Quantum Max Cut on a graph with 7 vertices and 12 edges

On 7 qubits, hᵢⱼ = (1 − SWAPᵢⱼ)/2 projects on a singlet. Bound the top eigenvalue λ of Σ hᵢⱼ over the 12 edges 1–2, 1–3, 1–7, 2–3, 2–5, 3–4, 3–7, 4–5, 4–6, 5–6, 5–7, 6–7.

Bounds are rounded outwards (lower ones down, upper ones up). Percentages come from the printed bounds, and the share of λ that the matching achieves is rounded down.

Any state's score bounds λ from below. A maximum cut, {1,3,5,6} | {2,4,7}, misses 1–3, 5–6, and scores 10/2 as a product state. Singlets on the matching 1–7, 2–5, 4–6 leave 1/4 on the other edges, and score 3 + 9/4 = 5.25.

From above, a star of d edges has Σh ≤ (d+1)/2, so the positive parts of 2⟨h⟩ − 1 form a fractional matching. Its dual, yᵢ + yⱼ ≥ 1 with y = 1/2 on every vertex, gives λ ≤ (12 + 3.5)/2 = 7.75.

Squares of Hermitian operators are nonnegative, and expand by h² = h and {hᵢⱼ, hᵢₖ} = (hᵢⱼ + hᵢₖ − hⱼₖ)/2. Images are under (1 6)(2 4)(3 5).
  (2 − (h₁₂ + h₂₃ + h₂₅))² = 4 − 2(h₁₂ + h₂₃ + h₂₅) − 0.5(h₁₃ + h₁₅ + h₃₅), weight 120, 2 images
  (7 − 3(h₁₇ + h₃₇ + h₅₇ + h₆₇))² = 49 − 19.5(h₁₇ + h₃₇ + h₅₇ + h₆₇) − 4.5(h₁₃ + h₁₅ + h₁₆ + h₃₅ + h₃₆ + h₅₆), weight 4
  (3 − 2(h₁₃ + h₁₇ + h₃₇))² = 9 − 6(h₁₃ + h₁₇ + h₃₇), weight 27, 2 images
The weighted sum is ≥ 0, with constant 2×120×4 + 4×49 + 2×27×9 = 1642. Dropping non-edges, each coefficient of −h should reach 240:
  1–2, 4–6: 120×2 = 240
  1–3, 5–6: 120×0.5 + 4×4.5 + 27×6 = 240
  1–7, 6–7: 4×19.5 + 27×6 = 240
  2–3, 4–5: 120×2 = 240
  2–5, 3–4: 120×2 = 240
  3–7, 5–7: 4×19.5 + 27×6 = 240
So λ ≤ 1642/240 < 6.8417.

Diagonalization certifies 6.46662 ≤ λ ≤ 6.46663. Measured from the lower end, the stars are 20% off and these squares 5.8%. At level k of a hierarchy, a semidefinite program finds the best sum of squares of degree-k polynomials in Paulis or swaps:
  Pauli level 1 (12 moments): λ ≤ 9.0001, 39% off
  swap level 1 (69 moments): λ ≤ 6.5374, 1.1% off
  Pauli level 2 (69 moments): λ ≤ 6.4834, 0.26% off
  swap level 2 (125 moments, 1 s): λ ≤ 6.46663, <0.001% off

Uncertified ⟨h⟩ at swap level 1 (in brackets, the top eigenstate), for one edge of each symmetry class: 0.63 (0.66) on 1–2, 0.17 (0.04) on 1–3, 0.60 (0.62) on 1–7, 0.57 (0.61) on 2–3, 0.73 (0.69) on 2–5, 0.58 (0.60) on 3–7. The relaxation puts 7.596 on the 21 pairs within {1…7}, where a total spin ≥ 1/2 allows (7 − 1)(7 + 3)/8 = 7.5. That constraint alone gives 6.5061, closing 44% of the gap.

Total spin 7/2 scores 0. For each lower total spin S, the top eigenvalue, and its bound from swap level 1 with ⟨hS²⟩ = S(S+1)⟨h⟩ imposed:
  S = 5/2, irrep [6,1], dimension 7 − 1 = 6: x/2 ≈ 3.123, where x³ − 14x² + 63x − 91 = 0; bound 3.124
  S = 3/2, irrep [5,2], dimension 21 − 7 = 14: 5.264; bound 5.308
  S = 1/2, irrep [4,3], dimension 35 − 21 = 14: 6.467; bound 6.502
Only S = 1/2 has a bound reaching λ.

By the printed squares alone, the matching achieves 5.25/6.8417 ≥ 76.7% of λ.